Sharing the field among bonds: the XYZ model in a field on an open ladder of three rungs

Each site has a spin ½ with Pauli matrices X, Y, Z, and a string is a product of these. Enclose the lowest eigenvalue E₀ of
  (a) H = −6X₁X₂ + 2Z₁Z₂ − 4X₁X₃ − Y₁Y₃ − 4X₂X₄ − Y₂Y₄ − 3X₃X₄ + Z₃Z₄ − 4X₃X₅ − Y₃Y₅ − 4X₄X₆ − Y₄Y₆ − 6X₅X₆ + 2Z₅Z₆ − 6Z₁ − 6Z₂ − 6Z₃ − 6Z₄ − 6Z₅ − 6Z₆
  (b) H = −7X₁X₂ − Y₁Y₂ + Z₁Z₂ − 6X₁X₃ + 2Z₁Z₃ − 6X₂X₄ + 2Z₂Z₄ − 2X₃X₄ + Y₃Y₄ + 2Z₃Z₄ − 7X₃X₅ − Y₃Y₅ + Z₃Z₅ − 7X₄X₆ − Y₄Y₆ + Z₄Z₆ − 6X₅X₆ + 2Z₅Z₆ − 8Z₁ − 8Z₂ − 10Z₃ − 10Z₄ − 8Z₅ − 8Z₆
  (c) H = −5X₁X₂ − 2Y₁Y₂ − Z₁Z₂ − 4X₁X₃ − Y₁Y₃ − 4X₂X₄ − Y₂Y₄ − 2X₃X₄ + Y₃Y₄ + 2Z₃Z₄ − 4X₃X₅ − Y₃Y₅ − 4X₄X₆ − Y₄Y₆ − 5X₅X₆ − 2Y₅Y₆ − Z₅Z₆ − 4Z₁ − 4Z₂ − 6Z₃ − 6Z₄ − 4Z₅ − 4Z₆
  (d) H = 2X₁X₂ − Y₁Y₂ + Z₁Z₂ − 5X₁X₃ − 5X₂X₄ + 2X₃X₄ − Y₃Y₄ − 5X₃X₅ − 5X₄X₆ + 2X₅X₆ − Y₅Y₆ + Z₅Z₆ − 8Z₁ − 8Z₂ − 2Z₃ − 2Z₄ − 8Z₅ − 8Z₆

Bounds are rounded outwards (lower ones down, upper ones up). Percentages come from the rounded numbers as printed.

(a) Giving each term its own lowest eigenvalue, E₀ ≥ −76. On one bond, ZZ = q = ±1 is conserved, so YY = −qXX and the second Z is q times the first. That leaves two anticommuting strings, so xXX + yYY + zZZ with fields −b and −b′ has the lowest level qz − √((x − qy)² + (b + qb′)²), listed below for q = 1 and then −1. Each site's field may be divided among its bonds so as to raise the total. Split H into the left sides of
  −6X₁X₂ + 2Z₁Z₂ − 4Z₁ − 4Z₂ ≥ min(2 − √(6² + 8²), −2 − √(6² + 0²)) = −8
  −4X₁X₃ − Y₁Y₃ − 2Z₁ − 2Z₃ ≥ min(−√(3² + 4²), −√(5² + 0²)) = −5
  −4X₂X₄ − Y₂Y₄ − 2Z₂ − 2Z₄ ≥ −5
  −3X₃X₄ + Z₃Z₄ − 2Z₃ − 2Z₄ ≥ min(1 − √(3² + 4²), −1 − √(3² + 0²)) = −4
  −4X₃X₅ − Y₃Y₅ − 2Z₃ − 2Z₅ ≥ −5
  −4X₄X₆ − Y₄Y₆ − 2Z₄ − 2Z₆ ≥ −5
  −6X₅X₆ + 2Z₅Z₆ − 4Z₅ − 4Z₆ ≥ −8
So E₀ ≥ −40.

Both values of q tie on every bond, as these fields are tuned to make a product state exact. With ⟨Z⟩ = 1/2 and ⟨X⟩ = √3/2 on every site, ⟨H⟩ = −31·(3/4) + 5·(1/4) − 36·(1/2) = −40. The bounds meet, so E₀ = −40.

(b) Term by term, E₀ ≥ −108. Split H into the left sides of
  −7X₁X₂ − Y₁Y₂ + Z₁Z₂ − 4Z₁ − 4Z₂ ≥ min(1 − √(6² + 8²), −1 − √(8² + 0²)) = −9
  −6X₁X₃ + 2Z₁Z₃ − 4Z₁ − 4Z₃ ≥ −8
  −6X₂X₄ + 2Z₂Z₄ − 4Z₂ − 4Z₄ ≥ −8
  −2X₃X₄ + Y₃Y₄ + 2Z₃Z₄ − 2Z₃ − 2Z₄ ≥ min(2 − √(3² + 4²), −2 − √(1² + 0²)) = −3
  −7X₃X₅ − Y₃Y₅ + Z₃Z₅ − 4Z₃ − 4Z₅ ≥ −9
  −7X₄X₆ − Y₄Y₆ + Z₄Z₆ − 4Z₄ − 4Z₆ ≥ −9
  −6X₅X₆ + 2Z₅Z₆ − 4Z₅ − 4Z₆ ≥ −8
So E₀ ≥ −54.

With ⟨Z⟩ = 1/2 and ⟨X⟩ = √3/2 on every site, ⟨H⟩ = −41·(3/4) + 11·(1/4) − 52·(1/2) = −54. The bounds meet, so E₀ = −54.

(c) Term by term, E₀ ≥ −69. Split H into the left sides of
  −5X₁X₂ − 2Y₁Y₂ − Z₁Z₂ − 2Z₁ − 2Z₂ ≥ min(−1 − √(3² + 4²), 1 − √(7² + 0²)) = −6
  −4X₁X₃ − Y₁Y₃ − 2Z₁ − 2Z₃ ≥ min(−√(3² + 4²), −√(5² + 0²)) = −5
  −4X₂X₄ − Y₂Y₄ − 2Z₂ − 2Z₄ ≥ −5
  −2X₃X₄ + Y₃Y₄ + 2Z₃Z₄ − 2Z₃ − 2Z₄ ≥ −3
  −4X₃X₅ − Y₃Y₅ − 2Z₃ − 2Z₅ ≥ −5
  −4X₄X₆ − Y₄Y₆ − 2Z₄ − 2Z₆ ≥ −5
  −5X₅X₆ − 2Y₅Y₆ − Z₅Z₆ − 2Z₅ − 2Z₆ ≥ −6
So E₀ ≥ −35.

With ⟨Z⟩ = 1/2 and ⟨X⟩ = √3/2 on every site, ⟨H⟩ = −28·(3/4) − 28·(1/2) = −35. The bounds meet, so E₀ = −35.

(d) Term by term, E₀ ≥ −67. Split H into the left sides of
  2X₁X₂ − Y₁Y₂ + Z₁Z₂ − 2Z₁ − 2Z₂ ≥ min(1 − √(3² + 4²), −1 − √(1² + 0²)) = −4
  −5X₁X₃ − 6Z₁ ≥ min(−√(5² + 6²), −√(5² + 6²)) = −√61
  −5X₂X₄ − 6Z₂ ≥ −√61
  2X₃X₄ − Y₃Y₄ − 2Z₃ − (3/2)Z₄ ≥ min(−√(3² + (7/2)²), −√(1² + (1/2)²)) = −√85/2
  −5X₃X₅ − (13/2)Z₅ ≥ min(−√(5² + (13/2)²), −√(5² + (13/2)²)) = −√269/2
  −5X₄X₆ − (1/2)Z₄ − (11/2)Z₆ ≥ min(−√(5² + 6²), −√(5² + 5²)) = −√61
  2X₅X₆ − Y₅Y₆ + Z₅Z₆ − (3/2)Z₅ − (5/2)Z₆ ≥ min(1 − √(3² + 4²), −1 − √(1² + 1²)) = −4
So E₀ ≥ −8 − 3√61 − √85/2 − √269/2 ≥ −44.2412.

For an upper bound, take these blocks side by side (unnormalized, with Z = 1 on ↑):
  3|↑↑⟩ + 2|↑↓⟩ + |↓↑⟩ + |↓↓⟩ on sites 1 and 3, with ⟨X₁⟩ = ⟨X₁X₃⟩ = 2/3, ⟨Y₁⟩ = ⟨Y₃⟩ = 0, ⟨Z₁⟩ = 11/15, ⟨X₃⟩ = 14/15, ⟨Z₃⟩ = 1/3
  3|↑↑⟩ − 2|↑↓⟩ − |↓↑⟩ + |↓↓⟩ on sites 2 and 4, with ⟨X₂⟩ = −2/3, ⟨Y₂⟩ = ⟨Y₄⟩ = 0, ⟨Z₂⟩ = 11/15, ⟨X₄⟩ = −14/15, ⟨Z₄⟩ = 1/3, ⟨X₂X₄⟩ = 2/3
  6|↑↑⟩ − 2|↑↓⟩ + 2|↓↑⟩ − |↓↓⟩ on sites 5 and 6, with ⟨X₅⟩ = 28/45, ⟨Z₅⟩ = ⟨Z₆⟩ = 7/9, ⟨X₆⟩ = −28/45, ⟨X₅X₆⟩ = −4/9, ⟨Y₅Y₆⟩ = 4/45, ⟨Z₅Z₆⟩ = 29/45
A term's mean is the product of its parts' means in the blocks. This gives ⟨H⟩ = 2·(2/3)·(−2/3) + (11/15)·(11/15) − 5·(2/3) − 5·(2/3) + 2·(14/15)·(−14/15) − 5·(14/15)·(28/45) − 5·(−14/15)·(−28/45) + 2·(−4/9) − 4/45 + 29/45 − 8·(11/15) − 8·(11/15) − 2·(1/3) − 2·(1/3) − 8·(7/9) − 8·(7/9) ≤ −40.4118.

Hence −44.2412 ≤ E₀ ≤ −40.4118, a gap of 9.5% of the trial energy's depth below the spectrum's mean (at 0). Numerically (uncertified) E₀ ≈ −41.4957, so the lower bound has 72% of the slack.